Temple and Schur bounds for Mn₄ as a butterfly

Sites 1, 2 are Mn³⁺ (s = 2); sites 3, 4 are Mn⁴⁺ (s = 3/2). H = Σ J Sᵢ·Sⱼ over 5 bonds (model values, cm⁻¹):
J = 70 on 1–3
J = 60 on 2–3
J = 50 on 1–4, 2–4
J = −8 on 1–2
Bound E(S), the lowest energy of total spin S, and find the ground state's spin.

Bounds are rounded outwards (lower ones down, upper ones up), and the squared elements w and the terms of Schur's sum are rounded up. Errors and differences come from the printed numbers.

With S(…) summing spins, H is H₀ = −8 S₁·S₂ + 50 S(1,2)·S(3,4) plus V = 20 S₁·S₃ + 10 S₂·S₃. If S(1,2) and S(3,4) have spins a and b, H₀ has Kambe's levels ε = −29 a(a+1) − 25 b(b+1) + 25 S(S+1) + 48. Piece by piece,
  10 S₃·S(1,2) ≥ −10×(3/2)×(4 + 1) = −75
  10 S₁·S₃ ≥ −10×(3/2)×(2 + 1) = −45
Pairs in several pieces get their full J: 2×10 = 20 on 1–3. So V ≥ −75 − 45 = −120.

By Weyl, a sector's nth level is at least its nth ε − 120; ρ is this bound for n = 2. Its first Kambe state has ⟨H⟩ = η ≥ E, where each bond of V adds J × projection factors × the dot product of the groups it joins. V's squared elements w to other states follow from 6j symbols, and only nonzero ones are listed. Temple gives E ≥ η − Σw/(ρ − η) if η < ρ. The Schur complement gives E ≥ L if L < ρ and Σ w/(ε − 120 − L) ≤ η − L.

S = 1, 10 multiplets: (a, b) = (4, 3) at ε = −782, (3, 3) at −550, (3, 2) at −400, (2, 3) at −376, …
  η = −782 + 20×(1/2)×(1/2)×(−15) + 10×(1/2)×(1/2)×(−15) = −894.5, and ρ = −670.
  To (3, 3) at −550: w = (20 − 10)²×27/112 < 24.11
  To (3, 2) at −400: w = (20 − 10)²×27/28 < 96.43
  Temple: E ≥ −894.5 − 120.54/224.5 ≥ −895.037.
  Schur: L = −894.865 works, as 24.11/224.865 + 96.43/374.865 ≤ 0.1073 + 0.2573 = 0.3646 ≤ 0.365.

S = 2, 13 multiplets: (a, b) = (4, 3) at ε = −682, (4, 2) at −532, (3, 3) at −450, (3, 2) at −300, …
  η = −682 + 20×(1/2)×(1/2)×(−13) + 10×(1/2)×(1/2)×(−13) = −779.5, and ρ = −652.
  To (4, 2) at −532: w = (20 + 10)²×5/8 = 562.5
  To (3, 3) at −450: w = (20 − 10)²×75/112 < 66.97
  To (3, 2) at −300: w = (20 − 10)²×45/56 < 80.36
  Temple: E ≥ −779.5 − 709.83/127.5 ≥ −785.068.
  Schur: L = −784.286 works, as 562.5/132.286 + 66.97/214.286 + 80.36/364.286 ≤ 4.2522 + 0.3126 + 0.2206 = 4.7854 ≤ 4.786.

Diagonalization certifies −894.80201 ≤ E(1) ≤ −894.80200. Errors from that upper end, relative to η − E ≈ −894.5 + 894.802 = 0.302, with Schur and Ritz keeping the lowest Kambe states exactly:
  Weyl: ≥ −902 (2383%)
  Temple: ≥ −895.037 (78%)
  1 state: ≥ −894.865 (21%), ≤ −894.5 (100%)
  2 states: ≥ −894.836 (11%), ≤ −894.591 (70%)
  3 states: ≥ −894.80208 (0.026%), ≤ −894.80159 (0.14%)
Second-order perturbation theory, −894.5 − 24.11/232 − 96.43/382 ≈ −894.856, is too low by 18% of η − E.

For other spins Weyl gives E(0) ≥ −720 from (3, 3), E(3) ≥ −652 from (4, 3), E(4) ≥ −452 from (4, 3), and no less for the rest. So S = 1 is lowest, by between −784.286 + 894.802 = 110.516 and −779.5 + 894.80201 = 115.30201 cm⁻¹.